Exactly solvable pieces for the spin-1/2 Heisenberg model on a modulated dice lattice, J = (1, 1/3, 3/4)

Spins 1/2 sit on an infinite dice lattice with a periodic pattern of couplings. Its 2D cell has nine sites (A1, A2, B, C1 to C6), and C2(−1,0) is C2 shifted by (−1,0) cells. Each cell's 18 bonds form three symmetry classes:
class 1, J₁ = 1: A1–C2(−1,0), A1–C5, A1–C6, A2–C1(1,−1), A2–C3, A2–C4 (making three-arm stars)
class 2, J₂ = 1/3: A1–C1, A1–C3(−1,0), A1–C4, A2–C2(0,−1), A2–C5(1,0), A2–C6 (making three-arm stars)
class 3, J₃ = 3/4: B–C1, B–C2, B–C3, B–C4(0,1), B–C5(0,1), B–C6 (making six-arm stars)
H = Σ J Sᵢ·Sⱼ counts each bond once, with ħ = 1. Bound the ground-state energy per site, e.

Decimal bounds are rounded outwards (lower ones down, upper ones up). Gaps and percentages come from the printed numbers.

Let cₖ be the mean of ⟨S·S⟩ over class k. The classes have 2/3, 2/3 and 2/3 bonds per site, so e = (2/3)c₁ + (2/9)c₂ + (1/2)c₃. An operator inequality on a small piece, averaged over its symmetry copies, constrains c₁, c₂ and c₃ in any state. Minimizing e under such constraints gives a lower bound. A piece's sites are numbered as listed, and a sum of spins shares its letter with its quantum number.

Single bonds allow −3/4 ≤ c₁, c₂, c₃ ≤ 1/4, so e ≥ −25/24, with the optimum c = (−3/4, −3/4, −3/4).

Stars.
(a) On the four-arm star {A1, C1, C5, C6, C2(−1,0)}, K = S₂+S₃+S₄+S₅ and T = S₁+K give S₁·K = (1/2)T(T+1) − (1/2)K(K+1) − 3/8, with minimum −3/2 at (K, T) = (2, 3/2) (next −1 at (1, 1/2), then 0 at (0, 1/2)). Its bonds 1–3, 1–4, 1–5 (class 1) and 1–2 (class 2) give 3c₁ + c₂ ≥ −3/2, which the last optimum's −3 violates.
(b) On the six-arm star {B, C1, C2, C3, C6, C4(0,1), C5(0,1)}, K = S₂+…+S₇ and T = S₁+K give S₁·K = (1/2)T(T+1) − (1/2)K(K+1) − 3/8, with minimum −2 at (K, T) = (3, 5/2) (next −3/2 at (2, 3/2), then −1 at (1, 1/2)). Its six bonds of class 3 give 6c₃ ≥ −2, which the last optimum's −9/2 violates.
By (a) and (b), e = (2/9)(3c₁ + c₂) + (1/12)(6c₃) ≥ −1/3 − 1/6 = −1/2, now at c = (−5/12, −1/4, −1/3).

Complete multipartite pieces.
(c) On the square {A1, B, C1, C6} (opposite corners first), K = S₁+S₂, L = S₃+S₄ and T = K+L give K·L = (1/2)T(T+1) − (1/2)L(L+1) − (1/2)K(K+1), with minimum −2 at (K, L, T) = (1, 1, 0) (next −1 at (1, 1, 1)). Its bonds 1–4 (class 1), 1–3 (class 2) and 2–3, 2–4 (class 3) give c₁ + c₂ + 2c₃ ≥ −2, which the last optimum's −4/3 satisfies.
They gain nothing, as c = (−5/12, −1/4, −1/3) still satisfies both inequalities kept for these pieces. The other is 2c₁ + 2c₂ ≥ −2, from equal weights on the square {A1, A2, C4, C6} (opposite corners first).

Trial states give upper bounds.
Put C1, C2, C3, C4, C5 and C6 down and A1, A2 and B up in every cell. Then 6 of 6, 6 of 6 and 6 of 6 bonds are antiparallel, so c = (−1/4, −1/4, −1/4) and e ≤ −25/72 < −0.3472.
On each antiparallel bond of class 1 or 3, with i up and j down, now apply exp(−2iθ SˣᵢSʸⱼ), and write s = sin θ, u = cos θ. These gates commute, and a partner of spin S shortens a site's mean spin by u^(2S). Summing 2S over a site's partners gives m = 3 (A1, A2), 6 (B) and 2 (C1, C2, C3, C4, C5, C6). With g = uᵐ⁻¹, a gated bond's ⟨S·S⟩ is multiplied by gᵢgⱼ + s(gᵢ + gⱼ), and any other's by u^(2S) for each partner that its ends don't share:
  c₁ = −(1/4)u³ − (1/4)su − (1/4)su²
  c₂ = −(1/4)u⁵
  c₃ = −(1/4)u⁶ − (1/4)su − (1/4)su⁵
At s = 0.31, c ≈ (−0.3586, −0.1942, −0.3185) and e ≤ −0.4414.
Or isolate the three-arm star {A1, C5, C6, C2(−1,0)}, the two-arm star {A2, C3, C4} and the bond {B, C1}, repeated in every cell. Rotation-averaged ground states make all other bonds vanish. On {A1, C5, C6, C2(−1,0)}, K = S₂+S₃+S₄ and T = S₁+K give S₁·K = (1/2)T(T+1) − (1/2)K(K+1) − 3/8, with minimum −5/4 at (K, T) = (3/2, 1). On {A2, C3, C4}, K = S₂+S₃ and T = S₁+K give S₁·K = (1/2)T(T+1) − (1/2)K(K+1) − 3/8, with minimum −1 at (K, T) = (1, 1/2). So e ≤ (−5/4 − 1 − 9/16)/9 = −5/16 = −0.3125.

Each row keeps the pieces above it, except in the last column. Gaps run from the exact fractions above to the −0.4414 of the gated state, relative to its magnitude.
pieces added | inequalities kept for these pieces (the strongest for each left side) | e ≥ | gap | e ≥ from these and single bonds
single bonds | 6 | −1.0417 | 136% | −1.0417
stars | 11 | −0.5000 | 13% | −0.5000
complete multipartite pieces | 2 | −0.5000 | 13% | −0.8195
The last column also rests on:
  for complete multipartite pieces, e = (4/9)c₁ + (1/18)c₃ + (2/9)(c₁ + c₂ + 2c₃) ≥ −1/3 − 1/24 − 4/9 = −59/72
Of the inequalities kept in all rows together, nine aren't printed above, as no bound in the table needs them.

So −0.5000 ≤ e ≤ −0.4414. The gated state leaves slack 0.2300 in (a) and 0.0890 in (b). Multiplied by 2/9 and 1/12, that is 87% and 13% of the gap of 0.0586. With e ≤ −0.4414, single bonds and the lettered inequalities force −0.584 ≤ c₁ ≤ −0.162; −0.334 ≤ c₃ ≤ −0.216.

Varying J₂ alone also uses:
  3c₁ ≥ −5/4, from equal weights on the three-arm star {A1, C5, C6, C2(−1,0)}
  c₁ + 3c₂ ≥ −3/2, from equal weights on the four-arm star {A1, C1, C4, C5, C3(−1,0)}
  3c₁ + 3c₂ ≥ −2, from equal weights on the six-arm star {A1, C1, C4, C5, C6, C2(−1,0), C3(−1,0)}
The bound is then a broken line:
J₂ | optimal c | e ≥
0 to 1 | (−5/12, −1/4, −1/3) | −4/9 − (1/6)J₂
1 to 2 | (−1/4, −5/12, −1/3) | −1/3 − (5/18)J₂